Anticommuting sets for an Ising model with transverse fields on some sites on a graph of six sites and eight bonds

Each site has a spin ½ with Pauli matrices X, Y, Z, and a string is a product of these. Enclose the lowest eigenvalue E₀ of
  (a) H = −Z₁Z₂ − 2Z₁Z₃ − 2Z₂Z₄ − 2Z₃Z₄ − Z₃Z₅ − Z₃Z₆ − 2Z₄Z₅ − 2Z₄Z₆ − X₄
  (b) H = −Z₁Z₂ − Z₁Z₃ − Z₂Z₄ − 4Z₃Z₄ − Z₃Z₅ − Z₃Z₆ − Z₄Z₅ − Z₄Z₆ − 2X₁ − X₃ − X₄
  (c) H = −Z₁Z₂ − Z₁Z₃ − Z₂Z₄ − 3Z₃Z₄ − 4Z₃Z₅ − 4Z₃Z₆ − 4Z₄Z₅ − 4Z₄Z₆ − 2X₁ − 3X₄ − X₅

Bounds are rounded outwards (lower ones down, upper ones up). Percentages come from the rounded numbers as printed.

(a) Giving each term its own lowest eigenvalue, E₀ ≥ −14. These terms anticommute:
  Z₂Z₄ with X₄
  Z₃Z₄ with X₄
  Z₄Z₅ with X₄
  Z₄Z₆ with X₄
A sum Σ aP of mutually anticommuting strings squares to Σ a², so it is at least −√(Σ a²). Splitting the terms into such groups,
  −X₄ − 2Z₂Z₄ ≥ −√(1 + 4) = −√5
  −Z₁Z₂ − 2Z₁Z₃ − 2Z₃Z₄ − Z₃Z₅ − 2Z₄Z₅ − Z₃Z₆ − 2Z₄Z₆ ≥ −11 (term by term)
and E₀ ≥ −11 − √5 ≥ −13.2361.

Putting a = ⟨P⟩ gives Σ⟨P⟩² ≤ 1 on any such set. These inequalities can be added with weights, even where the sets overlap. The weighted sets
  1 × {Z₁Z₂}
  2 × {Z₁Z₃}
  2 × {Z₂Z₄, X₄}
  2 × {Z₃Z₄, X₄}
  1 × {Z₃Z₅}
  2 × {Z₄Z₅, X₄}
  1 × {Z₃Z₆}
  2 × {Z₄Z₆, X₄}
add up to ⟨Z₁Z₂⟩² + 2⟨Z₁Z₃⟩² + 2⟨Z₂Z₄⟩² + 2⟨Z₃Z₄⟩² + ⟨Z₃Z₅⟩² + ⟨Z₃Z₆⟩² + 2⟨Z₄Z₅⟩² + 2⟨Z₄Z₆⟩² + 8⟨X₄⟩² ≤ 13. By Cauchy–Schwarz, with each squared coupling divided by its coefficient in that sum,
  ⟨H⟩² ≤ 13·(1 + 4/2 + 4/2 + 4/2 + 1 + 1 + 4/2 + 4/2 + 1/8) = 1365/8,
so E₀ ≥ −13.0624.

For an upper bound, start from the uniform mixture with Z₁Z₂ = Z₁Z₃ = X₄ = Z₃Z₅ = Z₃Z₆ = 1. With c = cos θ and s = sin θ, U = exp(iθG/2) has U†PU = cP + i·sPG if P anticommutes with G. Apply U in turn for
  G = Y₄Z₅, c₁ = 3/5, s₁ = 4/5
  G = Y₄Z₆, c₂ = 15/17, s₂ = 8/17
Only products of the fixed strings have nonzero means in the starting state, so ⟨Z₁Z₂⟩ = ⟨Z₁Z₃⟩ = ⟨Z₃Z₅⟩ = ⟨Z₃Z₆⟩ = 1, ⟨Z₂Z₄⟩ = ⟨Z₃Z₄⟩ = ⟨Z₄Z₅⟩ = ⟨Z₄Z₆⟩ = s₁c₂ + c₁s₂ = 84/85, ⟨X₄⟩ = c₁c₂ − s₁s₂ = 13/85. This gives ⟨H⟩ = −1 − 2 − 2·(84/85) − 2·(84/85) − 1 − 1 − 2·(84/85) − 2·(84/85) − 13/85 = −222/17 ≤ −13.0588.

Hence −13.0624 ≤ E₀ ≤ −13.0588, a gap of 0.028% of the trial energy's depth below the spectrum's mean (at 0). Numerically (uncertified) E₀ ≈ −13.06226, so the upper bound has 96% of the slack.

(b) Term by term, E₀ ≥ −15. These terms anticommute:
  Z₁Z₂ with X₁
  Z₁Z₃ with X₁, X₃
  Z₂Z₄ with X₄
  Z₃Z₄ with X₃, X₄
  Z₃Z₅ with X₃
  Z₃Z₆ with X₃
  Z₄Z₅ with X₄
  Z₄Z₆ with X₄
Grouping the terms,
  −2X₁ − Z₁Z₂ ≥ −√(4 + 1) = −√5
  −X₃ − Z₁Z₃ ≥ −√(1 + 1) = −√2
  −X₄ − 4Z₃Z₄ ≥ −√(1 + 16) = −√17
  −Z₂Z₄ − Z₃Z₅ − Z₄Z₅ − Z₃Z₆ − Z₄Z₆ ≥ −5 (term by term)
and E₀ ≥ −5 − √2 − √5 − √17 ≥ −12.7734.

The weighted sets
  3 × {Z₁Z₂, X₁}
  3 × {Z₁Z₃, X₁}
  2 × {Z₂Z₄, X₄}
  5 × {Z₃Z₄, X₃}
  3 × {Z₃Z₄, X₄}
  2 × {Z₃Z₅, X₃}
  2 × {Z₄Z₅, X₄}
  2 × {Z₃Z₆, X₃}
  2 × {Z₄Z₆, X₄}
add up to 3⟨Z₁Z₂⟩² + 3⟨Z₁Z₃⟩² + 2⟨Z₂Z₄⟩² + 8⟨Z₃Z₄⟩² + 2⟨Z₃Z₅⟩² + 2⟨Z₃Z₆⟩² + 2⟨Z₄Z₅⟩² + 2⟨Z₄Z₆⟩² + 6⟨X₁⟩² + 9⟨X₃⟩² + 9⟨X₄⟩² ≤ 24. By Cauchy–Schwarz,
  ⟨H⟩² ≤ 24·(1/3 + 1/3 + 1/2 + 16/8 + 1/2 + 1/2 + 1/2 + 1/2 + 4/6 + 1/9 + 1/9) = 436/3,
so E₀ ≥ −12.0555.

For an upper bound, take these blocks side by side (unnormalized, with Z = 1 on ↑):
  5|↑↑⟩ + 2|↓↑⟩ on sites 1 and 2, with ⟨X₁⟩ = 20/29, ⟨Z₁⟩ = ⟨Z₁Z₂⟩ = 21/29, ⟨Z₂⟩ = 1
  |↑↑↑⟩ on sites 3, 4 and 5, with ⟨X₃⟩ = ⟨X₄⟩ = 0, ⟨Z₃⟩ = ⟨Z₄⟩ = ⟨Z₃Z₄⟩ = ⟨Z₃Z₅⟩ = ⟨Z₄Z₅⟩ = 1
  |↑⟩ on site 6, with ⟨Z₆⟩ = 1
A term's mean is the product of its parts' means in the blocks. This gives ⟨H⟩ = −21/29 − 21/29 − 1 − 4 − 1 − 1 − 1 − 1 − 2·(20/29) = −343/29 ≤ −11.8275.

Hence −12.0555 ≤ E₀ ≤ −11.8275, a gap of 1.9% of the trial energy's depth below the spectrum's mean (at 0). Numerically E₀ ≈ −11.9754, so the upper bound has 65% of the slack.

(c) Term by term, E₀ ≥ −28. These terms anticommute:
  Z₁Z₂ with X₁
  Z₁Z₃ with X₁
  Z₂Z₄ with X₄
  Z₃Z₄ with X₄
  Z₃Z₅ with X₅
  Z₄Z₅ with X₄, X₅
  Z₄Z₆ with X₄
Grouping the terms,
  −2X₁ − Z₁Z₂ ≥ −√(4 + 1) = −√5
  −3X₄ − 4Z₄Z₅ ≥ −√(9 + 16) = −5
  −X₅ − 4Z₃Z₅ ≥ −√(1 + 16) = −√17
  −Z₁Z₃ − Z₂Z₄ − 3Z₃Z₄ − 4Z₃Z₆ − 4Z₄Z₆ ≥ −13 (term by term)
and E₀ ≥ −18 − √5 − √17 ≥ −24.3592.

The weighted sets
  1 × {Z₁Z₂, X₁}
  1 × {Z₁Z₃, X₁}
  1 × {Z₂Z₄, X₄}
  2 × {Z₃Z₄, X₄}
  3 × {Z₃Z₅, X₅}
  3 × {Z₄Z₅, X₄}
  3 × {Z₃Z₆}
  3 × {Z₄Z₆, X₄}
add up to ⟨Z₁Z₂⟩² + ⟨Z₁Z₃⟩² + ⟨Z₂Z₄⟩² + 2⟨Z₃Z₄⟩² + 3⟨Z₃Z₅⟩² + 3⟨Z₃Z₆⟩² + 3⟨Z₄Z₅⟩² + 3⟨Z₄Z₆⟩² + 2⟨X₁⟩² + 9⟨X₄⟩² + 3⟨X₅⟩² ≤ 17. By Cauchy–Schwarz,
  ⟨H⟩² ≤ 17·(1 + 1 + 1 + 9/2 + 16/3 + 16/3 + 16/3 + 16/3 + 4/2 + 9/9 + 1/3) = 3281/6,
so E₀ ≥ −23.3845.

For an upper bound, take these blocks side by side:
  2|↑↑↑⟩ + |↓↑↑⟩ on sites 1, 2 and 3, with ⟨X₁⟩ = 4/5, ⟨Z₂⟩ = ⟨Z₃⟩ = 1, ⟨Z₁Z₂⟩ = ⟨Z₁Z₃⟩ = 3/5
  7|↑↑↑⟩ + |↓↑↑⟩ on sites 4, 5 and 6, with ⟨X₄⟩ = 7/25, ⟨Z₄⟩ = ⟨Z₄Z₅⟩ = ⟨Z₄Z₆⟩ = 24/25, ⟨X₅⟩ = 0, ⟨Z₅⟩ = ⟨Z₆⟩ = 1
This gives ⟨H⟩ = −3/5 − 3/5 − 24/25 − 3·(24/25) − 4 − 4 − 4·(24/25) − 4·(24/25) − 2·(4/5) − 3·(7/25) = −23.16.

Hence −23.3845 ≤ E₀ ≤ −23.16, a gap of 0.97% of the trial energy's depth below the spectrum's mean (at 0). Numerically E₀ ≈ −23.2615, so the lower bound has 55% of the slack.